The scattering parameter of the finite-range potential 2 − r in the d wave, bounded by its Born series

In the continuum in three dimensions, H = −∇² + g v(r) (ħ = 1, mass ½), with v(r) = 2 − r for r < 1 and v = 0 beyond. At zero energy and ℓ = 2 the radial function R approaches r² − a/r³. How tightly do N Born terms confine a at g = −13 and g = 50, and what changes with ℓ = 3?

Bounds are rounded outwards (lower ones down, upper ones up), as is the limit on the eigenvalues x, but coefficients in formulas go to the nearest. Percentages, except shares of μ, come from the printed numbers.

Expand R/r² = Σ(−g)ⁿfₙ from the free solution f₀ = 1. Later orders are bounded and solve −fₙ₊₁″ − 6fₙ₊₁′/r = v fₙ with fₙ₊₁′(1) = −5fₙ₊₁(1). Then a = m₀g − m₁g² + m₂g³ − …, with mₙ = fₙ₊₁(1).

v f₀ = 2 − r
f₁ = 2/15 − r²/7 + r³/24
m₀ = 9/280 ≈ 0.03214286
v f₁ = 4/15 − 2r/15 − 2r²/7 + 19r³/84 − r⁴/24
f₂ = 281/25200 − 2r²/105 + r³/180 + r⁴/126 − 19r⁵/4200 + r⁶/1584
m₁ = 59/34650 ≈ 0.001702742
v f₂ = 281/12600 − 281r/25200 − 4r²/105 + 19r³/630 + 13r⁴/1260 − 107r⁵/6300 + 401r⁶/69300 − r⁷/1584
f₃ = 27161/34927200 − 281r²/176400 + 281r³/604800 + r⁴/945 − 19r⁵/31500 − 13r⁶/83160 + 107r⁷/529200 − 401r⁸/7207200 + r⁹/199584
m₂ = 301361/3027024000 ≈ 0.00009955686
m₃ ≈ 5.993046×10⁻⁶, m₄ ≈ 3.643173×10⁻⁷, m₅ ≈ 2.222429×10⁻⁸, m₆ ≈ 1.357474×10⁻⁹

These are moments of a positive measure μ on the eigenvalues x of the Birman–Schwinger kernel K = √v (−∇²)⁻¹ √v, and a = ∫ g dμ/(1 + gx). Here Tr K = 2/15 ≈ 0.13333 and Tr K² = 19/4200 ≈ 0.0045238, which exceeds each x², so 0 < x < 1/14.8. For g > −14.8, Jensen's inequality for dμ shows that (9g/280)/(1 + 236g/4455) is below a for repulsion and above it for attraction. For x dμ it gives a ≤ 9g/280 − (59g²/34650)/(1 + 0.0584686g). For (1 − 14.8x)dμ, whose mean is (m₁ − 14.8m₂)/(m₀ − 14.8m₁) ≈ 0.0330295, it gives a ≥ 0.0135813g/(1 + 0.0330295g) + 0.0185615g/(1 + 5g/74). With m₀m₂ − m₁² ≈ 3.0071×10⁻⁷, m₀m₃ − m₁m₂ ≈ 2.3114×10⁻⁸ and m₁m₃ − m₂² ≈ 2.9304×10⁻¹⁰, the two-point Gauss rule sharpens the first formula to (9g/280 + 0.000767891g²)/(1 + 0.0768641g + 0.000974491g²). Decimals are shown rounded, while these formulas, the Born sums and the bounds use unrounded ones. The tables use such rules for N moments, fixing nodes at the ends of the range as needed (Radau, Lobatto), and gaps are relative to a as found by direct integration.

At g = −13 the sector has no bound state, since 13 < 14.8:
N | Born sum | lower | upper | gap
1 | −0.4179 | −3.44 | −0.41 | 173%
2 | −0.7056 | −2.79 | −1.34 | 83%
3 | −0.9243 | −2.30 | −1.61 | 39%
4 | −1.096 | −2.06 | −1.741 | 18%
5 | −1.231 | −1.809 | −1.7511 | 3.3%
6 | −1.338 | −1.7614 | −1.752657 | 0.50%
7 | −1.423 | −1.75317 | −1.7527223 | 0.026%
Direct integration (uncertified) gives −1.7527276, so the four-term sum misses by 37% and the Gauss rule by 0.67%.

At g = 50 the series diverges, its radius being below m₀/m₁ ≈ 18.88:
N | Born sum | lower | upper | gap
1 | 1.607 | 0.367 | 1.61 | 255%
2 | −2.650 | 0.440 | 0.635 | 40%
3 | 9.795 | 0.468 | 0.523 | 11%
4 | −27.66 | 0.4844 | 0.504 | 4.0%
5 | 86.19 | 0.4854 | 0.48815 | 0.56%
6 | −261.1 | 0.487082 | 0.48780 | 0.15%
7 | 799.5 | 0.487106 | 0.487179 | 0.015%
Direct integration (uncertified) gives 0.487161, so the upper bound has 86% of the slack at N = 4. The hard sphere's a ≤ 1 beats the upper bound up to N = 1.

With ℓ = 3, R approaches r³ − a/r⁴, R/r³ = Σ(−g)ⁿfₙ, f₀ = 1 and −fₙ₊₁″ − 8fₙ₊₁′/r = v fₙ with fₙ₊₁′(1) = −7fₙ₊₁(1):
v f₀ = 2 − r
f₁ = 2/21 − r²/9 + r³/30
m₀ = 11/630 ≈ 0.01746032
v f₁ = 4/21 − 2r/21 − 2r²/9 + 8r³/45 − r⁴/30
f₂ = 239/44100 − 2r²/189 + r³/315 + r⁴/198 − 2r⁵/675 + r⁶/2340
m₁ = 997/1891890 ≈ 0.0005269862
m₂ = 43969/2444904000, m₃ ≈ 6.397034×10⁻⁷
Now Tr K = 2/21 ≈ 0.095238 and Tr K² = 13/7350 ≈ 0.0017687, so 0 < x < 1/23. For g > −23, 0.0104345g/(1 + 0.0212291g) + 0.00702585g/(1 + g/23) ≤ a ≤ 11g/630 − (997g²/1891890)/(1 + 0.0341260g). At g = −13 that is −0.3975 ≤ a ≤ −0.3870, around the integrated −0.39014, a gap of 2.7% instead of 39%. The Gauss rule (11g/630 + 0.000287140g²)/(1 + 0.0466272g + 0.000377311g²) gives a ≤ −0.38997. Numerically, the largest x is 1/27.34 instead of 1/16.36, and its share of μ 73% instead of 81%.